Carrying a lower bound's operators from one geometry to the next: the valence electrons of alane with its Al–H2, Al–H3 and Al–H4 bonds stretched to 1.80 Å

Alane (AlH₃, SMILES [AlH3]), with its Al–H2, Al–H3 and Al–H4 bonds stretched from 1.55 to 1.80 Å. We keep 6 electrons in 7 localized RHF/6-31G orbitals, and freeze the other 10. Filled in the mean field: 1 = σ(Al–H2), 2 = σ(Al–H3), 3 = σ(Al–H4). Empty: 4 = p(Al), 5 = σ*(Al–H2), 6 = σ*(Al–H3), 7 = σ*(Al–H4).

Let a_p and b_p remove an up and a down electron from orbital p, and E_pq = a_p†a_q + b_p†b_q. Then H = Σ h_pq E_pq + ½ Σ (pq|rs) (E_pq E_rs − δ_qr E_ps) is defined by these rounded integrals, with h_pq = h_qp and (pq|rs) = (qp|rs) = (rs|pq). Any others are set to zero. That can drop small repulsion integrals, apart from their mean field, which we add to h. With that and the rounding, this H is only a model of the active space. Energies are in millihartree.
h11 = −1803, h22 = −1802, h33 = −1802, h44 = −1487, h55 = −1382, h66 = −1382, h77 = −1382, h12 = −46, h13 = −46, h15 = −44, h16 = −39, h17 = −39, h23 = −46, h25 = −39, h26 = −44, h27 = −39, h35 = −39, h36 = −39, h37 = −44, h56 = −42, h57 = −42, h67 = −42
(11|11) = 496, (11|22) = 213, (11|33) = 213, (11|44) = 264, (11|55) = 439, (11|66) = 237, (11|77) = 237, (22|22) = 495, (22|33) = 213, (22|44) = 264, (22|55) = 237, (22|66) = 439, (22|77) = 237, (33|33) = 495, (33|44) = 264, (33|55) = 237, (33|66) = 237, (33|77) = 439, (44|44) = 312, (44|55) = 272, (44|66) = 272, (44|77) = 272, (55|55) = 423, (55|66) = 254, (55|77) = 254, (66|66) = 423, (66|77) = 254, (77|77) = 423
(14|14) = 19, (15|15) = 117, (16|16) = 14, (17|17) = 14, (24|24) = 19, (25|25) = 14, (26|26) = 117, (27|27) = 14, (34|34) = 19, (35|35) = 14, (36|36) = 14, (37|37) = 117, (45|45) = 21, (46|46) = 21, (47|47) = 21, (56|56) = 17, (57|57) = 17, (67|67) = 17
(11|15) = −94, (11|16) = −14, (11|17) = −14, (11|25) = 32, (11|26) = 35, (11|35) = 32, (11|37) = 35, (11|56) = 20, (11|57) = 20, (11|67) = −27, (22|15) = 35, (22|16) = 32, (22|25) = −14, (22|26) = −94, (22|27) = −14, (22|36) = 32, (22|37) = 35, (22|56) = 20, (22|57) = −27, (22|67) = 20, (33|15) = 35, (33|17) = 32, (33|26) = 35, (33|27) = 32, (33|35) = −14, (33|36) = −14, (33|37) = −94, (33|56) = −27, (33|57) = 20, (33|67) = 20, (44|15) = 35, (44|26) = 35, (44|37) = 35, (55|15) = −81, (55|25) = 24, (55|26) = 34, (55|35) = 24, (55|37) = 34, (55|56) = 14, (55|57) = 14, (55|67) = −16, (66|15) = 34, (66|16) = 24, (66|26) = −81, (66|36) = 24, (66|37) = 34, (66|56) = 14, (66|57) = −16, (66|67) = 14, (77|15) = 34, (77|17) = 24, (77|26) = 34, (77|27) = 24, (77|37) = −81, (77|56) = −16, (77|57) = 14, (77|67) = 14
(12|15) = 12, (12|26) = 12, (13|15) = 12, (13|37) = 12, (14|45) = 18, (15|16) = 13, (15|17) = 13, (23|26) = 12, (23|37) = 12, (24|46) = 18, (25|26) = 13, (26|27) = 13, (34|47) = 18, (35|37) = 13, (36|37) = 13

E₀ is the lowest energy of this finite-basis H for 6 electrons with total spin 0. ⟨H⟩ is linear in the moments γ_pq = ⟨E_pq⟩ and Γ(pq|rs) = ⟨E_pq E_rs⟩ − δ_qr γ_ps, the spin-free one- and two-electron reduced density matrices (RDMs). As H is real, we can take the state to be real, with γ_pq = γ_qp and Γ(pq|rs) = Γ(rs|pq) = Γ(qp|sr). Minimizing ⟨H⟩ over all values of the moments that meet a chosen set of necessary conditions is a semidefinite program, and gives a lower bound (the variational 2-RDM method, or bootstrap).

Our operators are the excitations E_pq, the triplet excitations M_pq = √6 b_p†a_q, the singlet pairs S_pq = b_q a_p + b_p a_q, the triplet pairs T_pq = √6 a_q a_p, the hole pairs S† and T†, and c_p = √2 a_p and c†. The square roots only clear fractions. Averaging a state over all directions of its spin leaves γ and Γ unchanged, so we always do so, for trial states too. Then γ and Γ determine the averages of our operators' products. Normal ordering gives
⟨E_pq†E_rs⟩ = δ_pr γ_qs + Γ(qp|rs)
⟨M_pq†M_rs⟩ = 3δ_pr γ_qs − Γ(qp|rs) − 2Γ(qs|rp)
⟨S_pq†S_rs⟩ = Γ(pr|qs) + Γ(ps|qr)
⟨T_pq†T_rs⟩ = Γ(pr|qs) − Γ(ps|qr)
For holes, add 2δ_pq w_rs + 2δ_rs w_pq − δ_ps w_rq − δ_rq w_ps to each Γ(pq|rs), where w = δ − γ.

The N-representability conditions that we impose are:
- Sum rules, two for the number of electrons and one for the total spin: Σ γ_pp = 6, Σ_r Γ(pq|rr) = 5γ_pq and Σ_r Γ(pr|rq) = −γ_pq.
- Box bounds: 0 ≤ γ_pp ≤ 2, 0 ≤ Γ(pp|qq) ≤ 4, and any other γ is within ±1 and Γ within ±2.
- ⟨A†A⟩ ≥ 0 for each single operator A above.
- The square O†O has ⟨O†O⟩ ≥ 0 for every real combination O of the operators in a chosen basis, so that their moment matrix ⟨A†B⟩ is positive semidefinite. It has a block for each type of operator, and the constant 1 counts as type E. Complete blocks give the P (S, T), Q (S†, T†) and G (E, M) conditions.

This H is small enough to diagonalize, so we do that first. To make a trial state, we take the main kets of the exact lowest state, and optimize and round their amplitudes. This trial state, which we don't normalize, gives an upper bound. In its kets, pq creates the singlet pair a_p†b_q† + a_q†b_p†, and pp creates a_p†b_p†.
ψ = 200|11 22 33⟩ − 26|11 22 77⟩ − 26|11 33 66⟩ − 26|22 33 55⟩ − 4|11 22 44⟩ − 4|11 22 57⟩ − 4|11 22 67⟩ − 4|11 33 44⟩ − 4|11 33 56⟩ − 4|11 33 67⟩ − 4|22 33 44⟩ − 4|22 33 56⟩ − 4|22 33 57⟩ + 3|11 66 77⟩ + 3|22 55 77⟩ + 3|33 55 66⟩ − 2|11 22 55⟩ − 2|11 22 66⟩ − 2|11 33 55⟩ − 2|11 33 77⟩ − 2|22 33 66⟩ − 2|22 33 77⟩ − |11 23 66⟩ − |11 23 67⟩ − |11 23 77⟩ − |12 33 55⟩ − |12 33 56⟩ − |12 33 66⟩ − |13 22 55⟩ − |13 22 77⟩
Its energy is U ≈ −6822.775, and its correlation energy, counted from its first ket, is 51. The orbitals hold 1.96, 1.96, 1.96, 0.00, 0.04, 0.04 and 0.04 electrons. By the gap we mean U minus the lower bound, and by a gain or loss a rise or fall of the lower bound. We also solve with complete blocks beforehand, and use that bound and E₀ to judge our progress and decide when to stop.

We start from 21 operators, and add 54 by a quick search that, after each solve, takes the candidate with the highest estimated gain per operator. That gives this basis:
Complete blocks: T†
Block E: E24, E64
Block M: M11, M15, M25, M26, M37, M44, M55
Block S: all but S12, S14, S24, S25, S45 and S46
Block S†: S11†, S12†, S15†, S16†, S22†, S23†, S25†, S26†, S27†, S33†, S37†, S55†, S66†, S77†
Block T: T15, T16, T17, T25, T26, T27, T56, T57, T67
The bound is then −6968.3.

At each step we look for single operators or small groups that would rule out the current minimizer, and shortlist them, mainly by cheap estimates that use ψ. We try each candidate by solving again, and keep the one that raises the bound most per operator. Those that we show or work through are picked afterwards: the winner, and a sample that favours large gains and violations. Choices are made before rounding, and ties or very near ties are broken arbitrarily. Gains, losses and computed bounds follow from the rounded gaps, so a very small gain or loss shows as zero. Moments, matrix entries, weights and other diagnostics are each rounded from unrounded values, so they can disagree in the last digits, or show as zero when small. Numbers are computed in floating point unless they are called proved. Proved bounds are rounded outwards, and the windows between them come from the printed numbers, as do percentages. By the minimizer we mean the optimal moments, taken near their analytic centre if they aren't unique.

In tables, O combines the new operators, and perhaps some already in the basis, so that its square has a negative average at the minimizer.

Steps 1 to 5, showing only what we keep:
step | gap | add | O | ⟨O†O⟩ | in ψ | gain
1 | 145.5 | S25 | S25 − 0.7 S27 + 0.6 S56 | −1.2 | 0.04 | 26.2
2 | 119.3 | S13† | S13† + 0.9 S11† | −1.8 | 0.06 | 18.4
3 | 100.9 | S17† | S11† − 0.9 S17† | −1.3 | 0.10 | 17.0
4 | 83.9 | S36† | S33† − 0.8 S36† | −1.0 | 0.10 | 13.6
5 | 70.3 | S35† | S33† − 0.9 S35† | −1.2 | 0.10 | 13.0

The dual solution is a certificate: it writes ⟨H⟩ as the bound plus nonnegative terms, such as weighted squares. A term's slack is its value in ψ, so the slacks add up to the gap and show where the bound, or ψ, falls short. In a tight certificate, an operator's square can therefore have a large weight only if the operator nearly annihilates ψ. A certificate's split into squares isn't unique, so squares that we quote in different places can come from different splits. If a square averages to −v at the minimizer, forcing it up to zero should raise the bound by about kv²/2, where k is its stiffness. A new operator often gains more than that, since it allows other squares too. One extra solve gives the stiffness of every square: 1/k = gᵀ(∇²Φ)⁻¹g, where g is the gradient of that average with respect to the independent moments, and Φ = −μ Σ log det is the interior-point solver's barrier, summed over the blocks and scalar inequalities, at the central path's point with μ = gap/200. These estimates can be a poor guide, so we leave them out at steps where box bounds account for much of the gap.

Step 6. The gap is 57.3. We try 30 candidates, and show 12.
Terms with most slack, taking at most one from each block: the square of S77 + 0.92 S66 + 0.91 S55 + 0.85 S44 + … with weight 10 has 21.
(a) The minimizer has Γ(11|11) = 1.66 (1.96 in ψ) and Γ(15|17) = −0.27 (−0.04 in ψ; coefficient 26 in ⟨H⟩, counting every term with this moment). For A = S11†, B = S57† and C = S55†,
⟨A†A⟩ = 4 − 4γ11 + 2Γ(11|11) = 0.15
⟨A†B⟩ = 2Γ(15|17) = −0.53, ⟨B†B⟩ = 2 − γ55 − γ77 + Γ(55|77) + Γ(57|75) = 1.79
⟨A†C⟩ = 2Γ(15|15) = −0.64, ⟨B†C⟩ = −2γ57 + 2Γ(55|57) = 0.02, ⟨C†C⟩ = 4 − 4γ55 + 2Γ(55|55) = 3.61
So O = A + 0.3B + 0.2C has ⟨O†O⟩ = −0.12, against 0.16 in ψ.
Adding S57† would give the enlarged matrix the lowest eigenvalue −0.23, whose eigenvector's square has stiffness 45, which suggests a gain of 1.2. It gains 5.0.
(b) The minimizer has Γ(37|66) = −0.55 (0.00 in ψ; coefficient 68 in ⟨H⟩), Γ(36|67) = 0.52 (0.00 in ψ; coefficient 0 in ⟨H⟩), Γ(33|66) = 0.15, Γ(36|63) = −0.13, Γ(66|77) = 0.13 and Γ(67|76) = 0.03. For O = T67 − 0.9 T36,
⟨O†O⟩ = [Γ(66|77) − Γ(67|76)] + 0.81[Γ(33|66) − Γ(36|63)] − 1.8[Γ(36|67) − Γ(37|66)] = 0.10 + 0.23 − 1.93 = −1.60, against 0.09 in ψ.
Adding T36 would give eigenvalue −1.1 and stiffness 4.2, so we expect 2.5. It gains 3.5.
Gains from other candidates: E35 and E36 → 7.0; M16 → 0.7; M23 → 1.3; M35, M36 and M76 → 4.8; M56 → 0.8; M57 → 0.9; S45 → 0.5; S56† → 4.2; T35 → 2.4; T37 → 3.8.
We keep S57†, which puts a singlet pair into σ*(Al–H2) and σ*(Al–H4).

Step 7. The gap is 52.3. We try 30 candidates, and show 7.
The off-diagonal moments that lower the minimizer's energy most, relative to ψ, are Γ(37|66) = −0.49 (0.00 in ψ; coefficient 68 in ⟨H⟩), Γ(33|56) = 0.61 (0.02 in ψ; coefficient −54 in ⟨H⟩) and Γ(34|47) = −0.51 (0.00 in ψ; coefficient 36 in ⟨H⟩).
add | lowest eigenvector of the enlarged matrix | eigenvalue −v | eigenvector's square in ψ | k | kv²/2 | gain
E35, E36 | 0.7 E36 + 0.7 E35 | −0.53 | 0.002 | 30 | 4.2 | 6.6
M65 | 0.7 M65 + 0.4 M44 − 0.3 M15 + 0.2 M55 + … | −0.36 | 0.068 | 14 | 0.9 | 2.9
S44† | 0.6 S22† + 0.6 S11† + 0.4 S33† + 0.3 S44† + … | −0.22 | 0.23 | 7.6 | 0.2 | 4.7
S56† | 0.7 S22† + 0.6 S11† + 0.3 S56† + 0.1 S66† + … | −0.17 | 0.13 | 12 | 0.2 | 4.2
S67† | 0.7 S22† + 0.5 S33† + 0.3 S67† + 0.2 S23† + … | −0.20 | 0.16 | 26 | 0.5 | 4.5
T13 | 0.7 T16 − 0.6 T17 − 0.3 T57 − 0.08 T13 + … | −0.032 | 0.10 | 410 | 0.2 | 0.6
T36 | 0.7 T36 − 0.6 T67 − 0.2 T26 + 0.2 T25 + … | −1.0 | 0.06 | 3.8 | 1.9 | 3.0
We keep S44†, which puts a singlet pair into p(Al).

Steps 8 to 22, showing only what we keep:
step | gap | add | O | ⟨O†O⟩ | in ψ | gain
8 | 47.6 | S67† | S22† + 0.3 S67† + 0.2 S66† | −0.12 | 0.16 | 4.7
9 | 42.9 | S56† | S11† + 0.9 S22† + 0.4 S56† + 0.2 S55† + 0.2 S66† | −0.24 | 0.25 | 4.1
10 | 38.8 | T36 | T67 − 0.9 T36 | −1.8 | 0.09 | 3.3
11 | 35.5 | T35 | T35 − T36 | −1.7 | 0.15 | 7.5
12 | 28.04 | T37 | T37 − 0.9 T57 | −0.19 | 0.007 | 1.19
13 | 26.85 | M66 | M66 − 0.8 M11 | −0.082 | 0.010 | 1.19
14 | 25.66 | M77 | M55 + M77 | −0.081 | 0.010 | 0.77
15 | 24.89 | M73 | M37 − 0.5 M44 − 0.2 M73 | −0.076 | 0.035 | 0.95
16 | 23.94 | M51 | M15 − 0.6 M44 − 0.2 M51 | −0.086 | 0.035 | 1.13
17 | 22.81 | M62 | M15 − M26 + 0.3 M62 − 0.2 M51 | −0.31 | 0.20 | 0.95
18 | 21.86 | S45, S46 | S46 + 0.9 S45 + 0.9 S47 | −0.36 | 0 | 1.45
19 | 20.41 | M12, M21 | M77 + 0.7 M12 + 0.7 M21 − 0.6 M44 | −0.19 | 0.10 | 0.64
20 | 19.77 | M16, M17, M27 | M16 + M17 + 0.7 M44 + 0.5 M27 | −0.33 | 0.014 | 1.05
21 | 18.72 | M23, M32 | M15 + 0.8 M23 − 0.8 M26 + 0.6 M32 − 0.2 M51 + 0.2 M62 | −0.15 | 0.18 | 0.65
22 | 18.07 | M31 | M31 + 0.7 M11 + 0.7 M21 − 0.7 M37 + 0.1 M73 | −0.074 | 0.14 | 0.32

At steps 14 and 19 we also tried adding many operators at once and pruning them, but got no better small group. With 27 operators added, the gap is 17.75. We stop here, after trying one more step and undoing it, because its best candidate, M13, would gain only 0.23. The gap misses our target of 9.11 by a factor of about 1.95, so we loosen our target for the next geometry by that factor. We try removing each operator in turn, and drop 12 that add little. We keep these, with a gap of 18.70:
Block E: E24, E64
Block M: M12, M15, M16, M17, M21, M23, M25, M26, M27, M31, M32, M37, M44, M51, M55, M62, M66, M73, M77
Block S: all but S12, S14, S23 and S24
Block S†: all but S14†, S24†, S34†, S45†, S46† and S47†
Block T: all but T12, T13, T14, T23, T24, T34, T45, T46 and T47
Block T†: T12†, T13†, T15†, T17†, T23†, T25†, T26†, T27†, T35†, T36†, T37†

The sum-of-squares certificate for the conditions that we chose, rounded to rational numbers and verified in exact arithmetic, proves E₀ ≥ −6841.48. These are some of its main squares:
weight | operator | slack
78 | S33† − 0.65 S37† + 0.17 S77† − 0.14 S35† + … | 0.9
43 | S22† + 0.27 S36† + 0.25 S16† + 0.19 S66† + … | 1.2
29 | M15 − 0.52 M44 − 0.19 M17 − 0.17 M16 + … | 0.4
28 | M37 − 0.54 M44 − 0.16 M73 − 0.12 M32 + … | 0.5
To see why S33† and S77† go together, note that S33†|11 22 77⟩ = S77†|11 22 33⟩. These kets have amplitudes −26 and 200 in ψ, so they cancel in S33† + 0.13 S77†. Its square averages to 0.0086 in ψ, against 0.074 for S33† alone.
Note that S22†|11 33 66⟩ = S66†|11 22 33⟩. These kets have amplitudes −26 and 200 in ψ, so they cancel in S22† + 0.13 S66†. Its square averages to 0.0086 in ψ, against 0.074 for S22† alone.
Since M15 takes an electron from the nearly empty σ*(Al–H2), it nearly annihilates ψ, and its square averages to only 0.10 there.

With the trial state, we have proved −6841.48 ≤ E₀ ≤ −6822.77, a window of 18.71, or 37% of ψ's correlation energy. Our earlier diagonalization gave E₀ ≈ −6823.58, so the lower bound is off by 17.90 and the upper by 0.81.

The next geometry: the valence electrons of alane with its Al–H2, Al–H3 and Al–H4 bonds stretched to 3.15 Å. The orbitals are now 1 = σ(H2–Al–H4), 2 = σ(H2–Al–H3), 3 = s(Al), 4 = p(Al), 5 = s(Al) − s(H2) − s(H3) − s(H4), 6 = σ*(Al–H3), 7 = σ*(Al–H4). We number each geometry's orbitals to match the last as well as we can, by their names, integrals and mean-field density, and carry each operator over by those numbers. H now has these integrals:
h11 = −1229, h22 = −1229, h33 = −1494, h44 = −1245, h55 = −1210, h66 = −1214, h77 = −1214, h13 = 7, h15 = −3, h17 = 43, h23 = 7, h25 = −3, h26 = 43, h35 = −85, h56 = −4, h57 = −4
(11|11) = 282, (11|22) = 169, (11|33) = 198, (11|44) = 178, (11|55) = 243, (11|66) = 185, (11|77) = 230, (22|22) = 282, (22|33) = 198, (22|44) = 178, (22|55) = 243, (22|66) = 231, (22|77) = 185, (33|33) = 308, (33|44) = 294, (33|55) = 202, (33|66) = 276, (33|77) = 277, (44|44) = 312, (44|55) = 180, (44|66) = 255, (44|77) = 255, (55|55) = 273, (55|66) = 216, (55|77) = 216, (66|66) = 281, (66|77) = 242, (77|77) = 281
(12|12) = 50, (13|13) = 35, (15|15) = 113, (16|16) = 17, (17|17) = 54, (23|23) = 35, (25|25) = 113, (26|26) = 55, (27|27) = 17, (34|34) = 59, (35|35) = 34, (36|36) = 47, (37|37) = 47, (46|46) = 15, (47|47) = 15, (56|56) = 57, (57|57) = 57, (67|67) = 19
(11|13) = −26, (11|15) = 57, (11|17) = 47, (11|23) = 25, (11|25) = −53, (11|35) = −16, (11|56) = −39, (11|57) = 35, (22|13) = 25, (22|15) = −53, (22|23) = −26, (22|25) = 57, (22|26) = 47, (22|35) = −16, (22|56) = 41, (22|57) = −32, (33|17) = −43, (33|26) = −44, (33|35) = 52, (44|17) = −45, (44|26) = −45, (44|35) = 56, (55|17) = 37, (55|26) = 37, (55|35) = −24, (66|15) = −18, (66|17) = −30, (66|25) = 25, (66|26) = −19, (66|35) = 32, (66|56) = 16, (77|15) = 16, (77|17) = −20, (77|25) = −26, (77|26) = −30, (77|35) = 32, (77|56) = −16
(12|13) = 26, (12|15) = −52, (12|16) = 23, (12|23) = 26, (12|25) = −52, (12|27) = 23, (12|56) = −31, (12|57) = −37, (12|67) = 21, (13|15) = −48, (13|37) = −20, (13|57) = −40, (15|16) = −30, (15|17) = 26, (15|26) = −24, (15|27) = −29, (15|57) = 72, (15|67) = −25, (16|25) = −24, (16|27) = 16, (16|56) = −15, (16|57) = −22, (17|25) = −29, (17|26) = 21, (17|35) = −34, (17|56) = −22, (17|57) = 15, (23|25) = −48, (23|36) = −20, (23|56) = −40, (25|26) = 31, (25|27) = −24, (25|56) = 72, (25|67) = −17, (26|35) = −33, (26|56) = 22, (26|57) = −15, (27|56) = −15, (27|57) = −22, (34|45) = 24, (57|67) = −16

As before, we first diagonalize H, solve with complete blocks, and make a trial state:
ψ = 20|11 22 33⟩ − 8|11 33 55⟩ − 8|22 33 55⟩ − 3|11 33 56⟩ − 3|12 33 57⟩ + 3|22 33 56⟩ − 3|22 33 57⟩ + 3|33 55 66⟩ + 2|11 22 35⟩ − 2|11 22 44⟩ + 2|11 33 57⟩ − 2|11 33 66⟩ − 2|12 33 56⟩ + 2|17 33 55⟩ − 2|22 33 77⟩ + 2|26 33 55⟩ + 2|33 55 77⟩ − |11 22 66⟩ − |11 22 77⟩ + |11 26 35⟩ + |15 33 66⟩ + |15 33 67⟩ − |15 33 77⟩ + |17 22 35⟩ − |17 26 33⟩ − |17 33 66⟩ − |25 33 66⟩ + |25 33 67⟩ + |25 33 77⟩ − |26 33 77⟩
Its energy is U ≈ −5195.492, and its correlation energy, counted from its first ket, is 183. The orbitals hold 1.52, 1.55, 1.96, 0.01, 0.63, 0.16 and 0.16 electrons, each rounded separately.

With the same 90 operators, the bound is −5885 and the gap is 690. This is what removing some of them would lose, for the last H and for this one:
operator | loss before | loss now
M23 | 0.68 | 2
S36 | 4.50 | 10
S16† | 4.09 | 27
S35† | 5.06 | 15
S44† | 4.36 | 12
S77† | 16.2 | 8
T15† | 78.2 | 9

Step 1. The gap is 690. We try 31 candidates, and show 12.
Terms with most slack: 64(2 + Γ(25|36)) has 125; 43(2 + Γ(15|37)) has 84.
(a) The minimizer has Γ(15|37) = −2 (−0.06 in ψ; coefficient 0 in ⟨H⟩), γ33 = 1.33, γ77 = 0.57, Γ(11|77) = 0.83, Γ(17|35) = 1.90, Γ(17|71) = −0.22, Γ(33|55) = 2.15 and Γ(35|53) = −1.07. For O = M17 − 0.9 M53,
⟨O†O⟩ = [3γ77 − 2Γ(11|77) − Γ(17|71)] + 0.81[3γ33 − 2Γ(33|55) − Γ(35|53)] + 1.8[2Γ(15|37) + Γ(17|35)] = 0.27 + 0.62 − 3.78 = −2.89, against 3.5 in ψ.
Adding M53 gains 113.
(b) The minimizer has Γ(11|22) = 0.46 (2.38 in ψ) and Γ(17|26) = −1.05 (−0.11 in ψ; coefficient 42 in ⟨H⟩). For A = S12, B = S67 and C = S56,
⟨A†A⟩ = Γ(11|22) + Γ(12|21) = 0.20
⟨A†B⟩ = Γ(16|27) + Γ(17|26) = −0.32, ⟨B†B⟩ = Γ(66|77) + Γ(67|76) = 0.40
⟨A†C⟩ = Γ(15|26) + Γ(16|25) = −0.13, ⟨B†C⟩ = Γ(56|67) + Γ(57|66) = −0.33, ⟨C†C⟩ = Γ(55|66) + Γ(56|65) = 0.50
So O = A + 0.9B + 0.6C has ⟨O†O⟩ = −0.38, against 1.6 in ψ.
Adding S12 gains 8.
(c) The minimizer has Γ(26|35) = 2 (0.11 in ψ; coefficient −66 in ⟨H⟩), γ66 = 0.58 and Γ(26|62) = −0.58. For O = E26 − 0.9 E53,
⟨O†O⟩ = [γ66 + Γ(26|62)] + 0.81[γ33 + Γ(35|53)] − 1.8Γ(26|35) = 0.00 + 0.21 − 3.60 = −3.39, against 1.1 in ψ.
Adding E26 and E53 gains 91, though neither helps alone.
Gains from other candidates: M22 → 21; M33 → 19; M56 → 10; S24 → 20; T13 → 74; T23 → 67; T56† → 58; T57† → 68; T67† → 8.
We keep M53.

Step 2. The gap is 577. We try 30 candidates, and show 10.
Slack in each block or other part of the certificate, leaving out any that rounds to zero: box bounds 77, single operators 2, M 185, S 171, S† 79, T 44, T† 19.
Off the diagonal, the energy is lowered most by Γ(17|44) = 2 (0.00 in ψ; coefficient −90 in ⟨H⟩), Γ(26|44) = 1.68 (0.00 in ψ; coefficient −90 in ⟨H⟩), Γ(26|35) = 2 (0.11 in ψ; coefficient −66 in ⟨H⟩) and Γ(17|35) = 1.77 (0.11 in ψ; coefficient −68 in ⟨H⟩).
add | eigenvector | −v | in ψ | k | kv²/2 | gain
E35, E44, E62, E71 | 0.6 E35 − 0.5 E62 + 0.5 E44 − 0.4 E71 | −3.7 | 0.60 | 36 | 246 | 181
E35, E62 | 0.7 E35 − 0.7 E62 | −1.9 | 0.64 | 130 | 235 | 66
M22 | 0.5 M26 − 0.5 M22 − 0.4 M55 − 0.3 M17 + … | −0.89 | 0.73 | 26 | 10 | 13
M36, M52, M56 | 0.6 M52 + 0.5 M36 − 0.4 M56 + 0.2 M23 + … | −2.8 | 1.7 | 13 | 51 | 58
M57 | 0.6 M57 + 0.4 M27 − 0.3 M21 + 0.3 M77 + … | −1.1 | 0.73 | 12 | 7 | 7
M72 | 0.6 M72 − 0.6 M16 + 0.4 M31 − 0.2 M27 + … | −1.3 | 1.9 | 13 | 11 | 12
T12 | 0.7 T12 − 0.6 T67 − 0.3 T27 + 0.2 T16 + … | −2.9 | 1.5 | 6.7 | 28 | 31
T13 | 0.6 T13 + 0.6 T57 − 0.4 T67 + 0.2 T16 + … | −2.9 | 1.6 | 5.3 | 22 | 32
T23 | 0.6 T23 + 0.6 T56 − 0.3 T67 − 0.2 T25 + … | −2.8 | 1.8 | 11 | 43 | 40
T56† | 0.7 T23† + 0.6 T56† − 0.3 T25† + 0.2 T12† + … | −2.3 | 1.3 | 17 | 45 | 33
We keep E35, E44, E62 and E71. The new certificate has E62 in the square of E35 − 0.74 E71 − 0.72 E62 + 0.68 E44, with weight 33, and its cross terms with E62 supply −47 of the coefficient −66 of Γ(26|35) in ⟨H⟩.

Step 3. The gap is 396. We try 24 candidates, and show 9.
Terms with most slack: the square of M53 − 0.7 M26 − 0.67 M44 − 0.54 M66 + … with weight 13 has 57; the square of S22 + 0.96 S11 + 0.89 S55 − 0.78 S35 + … with weight 18 has 56.
Off the diagonal, the energy is lowered most by Γ(17|26) = −2 (−0.11 in ψ; coefficient 42 in ⟨H⟩), Γ(17|44) = 0.86 (0.00 in ψ; coefficient −90 in ⟨H⟩) and Γ(26|44) = 0.81 (0.00 in ψ; coefficient −90 in ⟨H⟩).
add | eigenvector | −v | in ψ | k | kv²/2 | gain
E11 | 0.6 E44 − 0.5 E62 − 0.5 E11 − 0.2 E71 + … | −0.65 | 1.2 | 43 | 9 | 13
E17 | 0.7 E17 + 0.6 E62 − 0.4 E44 − 0.1 E35 + … | −1.9 | 0.62 | 20 | 36 | 29
E26 | 0.7 E26 + 0.6 E71 − 0.4 E44 − 0.1 E35 + … | −1.9 | 0.60 | 19 | 34 | 28
M33 | 0.7 M33 + 0.4 M17 + 0.4 M26 + 0.3 M62 + … | −1.6 | 0.81 | 22 | 28 | 28
M57 | 0.7 M57 − 0.4 M37 + 0.3 M62 + 0.3 M17 + … | −1.2 | 0.44 | 14 | 10 | 6
T12 | 0.7 T12 − 0.7 T67 − 0.2 T56 + 0.1 T16 + … | −3.4 | 1.6 | 4.6 | 27 | 15
T23 | 0.6 T67 − 0.5 T23 − 0.3 T27 − 0.3 T56 + … | −1.2 | 1.4 | 4.8 | 3 | 4
T56† | 0.5 T56† − 0.5 T12† + 0.4 T37† − 0.4 T13† + … | −0.69 | 1.0 | 5.4 | 1 | 1
T67† | 0.7 T12† − 0.6 T67† + 0.3 T23† + 0.2 T13† + … | −2.5 | 1.8 | 4.3 | 13 | 10
We keep E17, which moves an electron from σ*(Al–H4) to σ(H2–Al–H4). The new certificate has E17 in the square of E44 − 0.58 E62 − 0.58 E17 − 0.09 E71 + …, with weight 24, and its cross terms with E17 supply 16 of the coefficient 42 of Γ(17|26) in ⟨H⟩.

Steps 4 to 7, showing only what we keep:
step | gap | add | O | ⟨O†O⟩ | in ψ | gain
4 | 367 | M33 | M33 + 0.6 M26 + 0.4 M62 | −1.5 | 1.1 | 25
5 | 342 | E22 | E35 − 0.7 E22 − 0.7 E71 | −0.85 | 1.8 | 17
6 | 325 | E11 | E44 − 0.9 E11 − 0.9 E62 | −1.9 | 3.7 | 17
7 | 308 | M35 | M35 − 0.7 M44 + 0.5 M17 | −1.0 | 0.07 | 10

With 10 operators added, the gap is 298.4. We stop here to keep the program small. The gap misses both our original target of 145.3 and the loosened one of 283.1. We try removing each operator in turn, and drop 19 that add little. We keep these, with a gap of 322:
Block E: E11, E17, E22, E35, E44, E62, E71
Block M: M12, M15, M16, M17, M23, M25, M26, M27, M31, M32, M33, M35, M44, M53, M62, M66, M73, M77
Block S: all but S12, S14, S23, S24, S34, S45, S46 and S47
Block S†: all but S14†, S24†, S34†, S36†, S37†, S45†, S46† and S47†
Block T: T15, T16, T17, T25, T26, T27, T35, T56, T57, T67
Block T†: T13†, T15†, T17†, T26†, T35†, T37†

The sum-of-squares certificate for the conditions that we chose, rounded to rational numbers and verified in exact arithmetic, proves E₀ ≥ −5518. These are some of its main squares:
weight | operator | slack
90 | S15† − 0.59 S12† + 0.56 S57† − 0.44 S13† + … | 11
83 | S25† − 0.64 S12† + 0.44 S56† − 0.38 S23† + … | 7
38 | S17 + 0.63 S55 + 0.55 S26 + 0.34 S11 + … | 5
26 | S11† + 0.59 S22† + 0.58 S55† + 0.55 S26† + … | 6
Note that S55|22 33 55⟩ = S11|11 22 33⟩. These kets have amplitudes −8 and 20 in ψ, so they cancel in S55 + 0.4 S11. Its square averages to 0.59 in ψ, against 0.87 for S55 alone.

With the trial state, we have proved −5518 ≤ E₀ ≤ −5195, a window of 323, or 1.8 times ψ's correlation energy. Our earlier diagonalization gave E₀ ≈ −5214, so the lower bound is off by 304 and the upper by 19.

Here is a summary, with the gap that each H has if we give it the final basis, or complete blocks:
Al–H2 in Å | gap at first | added | dropped | kept | gap then | with the final basis | with complete blocks
1.8 | 145.5 | 27 | 12 | 90 | 18.70 | 495 | 4.10
3.15 | 690 | 10 | 19 | 81 | 322 | 322 | 67.7